A one-dimensional mixture of one Bose gas and one Fermi gas with contact repulsion

Spinless particles fill an infinite line, with ħ = 1, total density 1 and pair potentials λc δ(x − x′). We bound the ground-state energy per particle, E, at λ = 0.02, 0.2, 0.5 and 5.

Species | Density | Mass | c with A | c with B
A (boson) | 0.6 | 1 | 8 | 1
B (fermion) | 0.4 | 1 | 1 | –

Bounds on E and e(γ) are rounded outwards (lower ones down, upper ones up). Gaps come from the printed numbers.

A Lieb–Liniger gas of density n, inverse mass μ and coupling g has the energy density μn³e(γ)/2, with γ = g/(μn). Here e rises from γ at weak coupling to π²/3, and is enclosed from its integral equation, at the unrounded γ. The lowest state of any symmetry is bosonic, so this is a lower bound for any set of species that share μ and g. Split H into such pieces, where the μ's of those that hold a species add to at most its 1/mass, and the g's of those that hold a pair to at most its λc. The pieces' energies add to a lower bound. Like fermions never meet, so their coupling counts as ∞.

λ | Piece | n | μ | g | γ | e(γ) ≥ | Energy
0.02 | AB | 1 | 0.015 | 0.02 | 1.33 | 0.79234 | 0.005943
0.02 | A | 0.6 | 0.985 | 0.14 | 0.237 | 0.19157 | 0.020379
0.02 | B | 0.4 | 0.985 | ∞ | ∞ | 3.2898 | 0.103694
So E ≥ 0.13001.
0.2 | AB | 1 | 0.11 | 0.2 | 1.82 | 0.98537 | 0.05420
0.2 | A | 0.6 | 0.89 | 1.4 | 2.62 | 1.2476 | 0.11992
0.2 | B | 0.4 | 0.89 | ∞ | ∞ | 3.2898 | 0.09369
So E ≥ 0.2678.
0.5 | AB | 1 | 0.19 | 0.5 | 2.63 | 1.250 | 0.1188
0.5 | A | 0.6 | 0.81 | 3.5 | 7.20 | 2.064 | 0.1806
0.5 | B | 0.4 | 0.81 | ∞ | ∞ | 3.289 | 0.0853
So E ≥ 0.384.
5 | AB | 1 | 1 | 5 | 5.00 | 1.768 | 0.884
So E ≥ 0.88. Unused coupling: AA 35.

From above, a group of species shares one Lieb–Liniger wavefunction, with μ averaged over its particles and g over its pairs. Groups that overlap are independent, and add the mean field λc n n′ for each two of their species. Separate domains divide the line; n is then the density inside one, and its energy is weighted by its share.

λ | Group | Domain (share) | n | μ | g | γ | e(γ) ≤ | Energy
0.02 | A | 1 (1) | 0.6 | 1 | 0.16 | 0.267 | 0.212811 | 0.0229836
0.02 | B | 1 (1) | 0.4 | 1 | ∞ | ∞ | 3.28987 | 0.1052758
Mean field adds 0.0048000, so E ≤ 0.13306.
0.2 | A | 1 (1) | 0.6 | 1 | 1.6 | 2.67 | 1.261 | 0.13619
0.2 | B | 1 (1) | 0.4 | 1 | ∞ | ∞ | 3.290 | 0.10528
Mean field adds 0.04800, so E ≤ 0.2895.
0.5 | A | 1 (1) | 0.6 | 1 | 4 | 6.67 | 2.004 | 0.2164
0.5 | B | 1 (1) | 0.4 | 1 | ∞ | ∞ | 3.290 | 0.1053
Mean field adds 0.1200, so E ≤ 0.442.
5 | A | 1 (0.59) | 60/59 | 1 | 40 | 39.3 | 2.981 | 0.925
5 | B | 2 (0.41) | 40/41 | 1 | ∞ | ∞ | 3.290 | 0.626
So E ≤ 1.56.

Method | λ = 0.02 | λ = 0.2 | λ = 0.5 | λ = 5
E ≥, pieces of one species (0.01 s per λ) | 0.12825 | 0.2414 | 0.321 | 0.44
E ≥, pieces of up to two species (0.02 s) | 0.13001 | 0.2678 | 0.384 | 0.88
E ≤, all independent | 0.13306 | 0.2895 | 0.442 | 1.65
E ≤, one group | 1.64494 | 1.6450 | 1.645 | 1.65
E ≤, all apart | 0.28988 | 0.7381 | 1.042 | 1.56
E ≤, best grouping | 0.13306 | 0.2895 | 0.442 | 1.56
best gap/upper bound | 2.3% | 7.5% | 13% | 44%